Young-diagram inequalities for the SU(5) three-leg triangular strip

For each n ∈ ℤ, the sites aₙ, bₙ and cₙ have five states (colours), P swaps two sites, and

H = Σₙ [P(aₙ, aₙ₊₁) + P(bₙ, bₙ₊₁) + P(cₙ, cₙ₊₁) + P(aₙ, bₙ) + P(bₙ, cₙ) + P(bₙ, aₙ₊₁) + P(cₙ, bₙ₊₁)].

Bound the ground-state energy per cell, e, in exact rationals.

Bounds are rounded outwards (lower ones down, upper ones up), but values after ≈ are rounded to the nearest. The gap and percentages come from the printed bounds.

Averaged over n, let x = ⟨P(aₙ, aₙ₊₁) + P(cₙ, cₙ₊₁)⟩/2, y = ⟨P(bₙ, bₙ₊₁)⟩ and z = ⟨P(aₙ, bₙ) + P(bₙ, cₙ) + P(bₙ, aₙ₊₁) + P(cₙ, bₙ₊₁)⟩/4, so that e = 2x + y + 4z. A block here is two groups of sites, with one coupling inside each and one between them. The sum P(A) of all swaps in a group equals Σ(column − row) over the boxes of its Young diagram, which has at most five rows and is written by row lengths. The swaps across are P(A; B) = P(A ∪ B) − P(A) − P(B), and α⊗β → γ gives the diagrams of A, B and A ∪ B. A block's lowest level, averaged over its images under the lattice's symmetries, is a linear inequality on the means, and a linear program combines these.

Single bonds give x ≥ −1, y ≥ −1 and z ≥ −1, so e ≥ −2 − 1 − 4 = −7. Such blocks of three, four or five gain nothing in x, y and z alone.

Blocks of six sites:
- P(b₁, c₁, a₂, c₂, a₃; b₂) is least for [2111]⊗[1] → [21111], at −9 + 5 = −4, so y + 4z ≥ −4 (the last optimum had −5).
Then e = 2x + (y + 4z) ≥ −2 − 4 = −6. An optimal point is x = −1, y = −4/5, z = −4/5.

Bring in the uncoupled p = ⟨P(aₙ, bₙ₊₁) + P(bₙ, cₙ₊₁) + P(bₙ, aₙ₊₂) + P(cₙ, bₙ₊₂)⟩/4, which must cancel in the end:
- 2P(a₁, b₂; a₂) − P(a₁, b₂) is least for [11]⊗[1] → [111], at 2(−3 + 1) − (−1) = −3, tied with [2]⊗[1] → [21], so 2x + 2z − p ≥ −3.
- P(b₁, c₁, a₂, c₂, b₃; b₂) is least for [2111]⊗[1] → [21111], at −9 + 5 = −4, so 2y + 3z ≥ −4.
- P(b₁, b₂, b₃; c₁, a₂, c₂) is least for [111]⊗[21] → [21111], at −9 + 3 − 0 = −6, tied with [21]⊗[111] → [21111], so 2z + p ≥ −2.
Then e = (3/4)x + (5/8)(2x + 2z − p) + (1/2)(2y + 3z) + (5/8)(2z + p) ≥ −3/4 − 15/8 − 2 − 5/4 = −47/8 = −5.875. An optimal point is x = −1, y = −7/8, z = −3/4, p = −1/2.

Bring in the uncoupled q = ⟨P(cₙ, aₙ₊₁)⟩, r = ⟨P(aₙ, cₙ) + P(cₙ, aₙ₊₂)⟩/2 and t = ⟨P(aₙ, aₙ₊₂) + P(cₙ, cₙ₊₂)⟩/2, which must cancel in the end:
- 2P(c₁, a₂, b₂, c₂; b₁, b₃) + P(c₁, a₂, b₂, c₂) is least for [1111]⊗[2] → [21111], at 2(−9 + 6 − 1) + (−6) = −14, tied with [211]⊗[11] → [21111], so x + 4y + 9z + 6p + q + r ≥ −14.
- P(b₁, c₁, a₂, a₃; a₁, b₂) − P(a₁, b₂) is least for [1111]⊗[2] → [21111], at (−9 + 6 − 1) − 1 = −5, tied with [211]⊗[11] → [21111], [211]⊗[2] → [2211] and [22]⊗[2] → [222], so x + y + 4z − p + r + t ≥ −5.
- P(b₁, c₁, b₂, b₃; a₂, c₂) − P(a₂, c₂) is least for [1111]⊗[2] → [21111], at (−9 + 6 − 1) − 1 = −5, tied with [211]⊗[11] → [21111], [211]⊗[2] → [2211] and [22]⊗[2] → [222], so x + 4z + 2p + q − r ≥ −5.
- 2P(a₁, a₃; a₂) − P(a₁, a₃) is least for [11]⊗[1] → [111], at 2(−3 + 1) − (−1) = −3, tied with [2]⊗[1] → [21], so 4x − t ≥ −3.
- 3P(b₁, c₂, a₃; b₂) − P(b₁, c₂, a₃) is least for [111]⊗[1] → [1111], at 3(−6 + 3) − (−3) = −6, tied with [21]⊗[1] → [211] and [3]⊗[1] → [31], so 3y + 6z − 2p − q ≥ −6.
- 2P(a₁, c₁; b₁) − P(a₁, c₁) is least for [11]⊗[1] → [111], at 2(−3 + 1) − (−1) = −3, tied with [2]⊗[1] → [21], so 4z − r ≥ −3.
Then e = (41/87)x + (2/29)(x + 4y + 9z + 6p + q + r) + (8/29)(x + y + 4z − p + r + t) + (7/87)(x + 4z + 2p + q − r) + (8/29)(4x − t) + (13/87)(3y + 6z − 2p − q) + (23/87)(4z − r) ≥ −41/87 − 28/29 − 40/29 − 35/87 − 24/29 − 26/29 − 23/29 = −499/87 ≈ −5.7356. An optimal point is x = −1, y = −27/29, z = −61/87, p = −47/87, q = 7/87, r = 17/87, t = −1.

All two-group blocks of up to six among seven consecutive sites (ordered a₁, b₁, c₁, a₂, …), with 9 unknowns, give e ≥ −235/41 ≈ −5.7317 from 8 inequalities, a separate certificate that is not printed. The uncoupled p, q, r and t were picked with hindsight, by trying subsets of the means in this program's certificate.

From above, take products of antisymmetrized blocks. A swap is −1 inside one, and between blocks its mean is the chance of equal colours. Periods of 1, 2, 3 and 4 cells were searched.
- Single sites, repeated every two cells: give colour 1 to a₁, c₁, colour 2 to b₁, colour 3 to a₂, c₂ and colour 4 to b₂. Then x = 0, y = 0 and z = 0, so e ≤ 0.
- Pairs, repeated every four cells: antisymmetrize b₁c₁ in colours {1, 2}, a₂a₃ in colours {1, 3}, b₂c₂ in colours {4, 5}, b₃c₃ in colours {1, 2}, a₄a₅ in colours {4, 5} and b₄c₄ in colours {3, 4}. Then x = (6×0 − 2×1)/8 = −1/4, y = 0 and z = (8×0 + 4×1/4 − 4×1)/16 = −3/16, so e ≤ −5/4 = −1.25.
- Up to five sites, repeated every four cells: antisymmetrize a₁b₁a₂b₂a₃ in a singlet, c₁c₂ in colours {1, 2} and b₃c₃a₄b₄c₄ in a singlet. Then x = (−4×1 + 4×1/5)/8 = −2/5, y = (−2×1 + 2×1/5)/4 = −2/5 and z = (−9×1 + 7×1/5)/16 = −19/40, so e ≤ −31/10 = −3.1.

Numerically, weighted clusters of 7 sites certify e ≥ −5.158 (0.1 s for the best cluster tried), and a matrix-product state of bond dimension 32 certifies e ≤ −3.743 (30 s). The gap between the rational bounds −235/41 (from all two-group blocks) and −31/10 is 2.63, about 51% of the best upper bound's depth below the infinite-temperature energy of 1.4.

The matrix-product state has x = −0.394, y = −0.333, z = −0.656, p = 0.093, q = 0.001, r = −0.035 and t = 0.438 (uncertified).

With coupling J on the z bonds, e = 2x + y + 4Jz. Keep to coupled pairs. Other blocks then matter too:
- 2P(b₁, b₂; c₁) − P(b₁, b₂) is least for [11]⊗[1] → [111], at 2(−3 + 1) − (−1) = −3, tied with [2]⊗[1] → [21], so −y + 4z ≥ −3.

J | optimal x, y, z | e ≥
0 to 3/8 | −1, −1, −2/3 | −3 − (8/3)J
3/8 to 1 | −1, −4/5, −4/5 | −14/5 − (16/5)J
1 to 4 | −1, −1/2, −7/8 | −5/2 − (7/2)J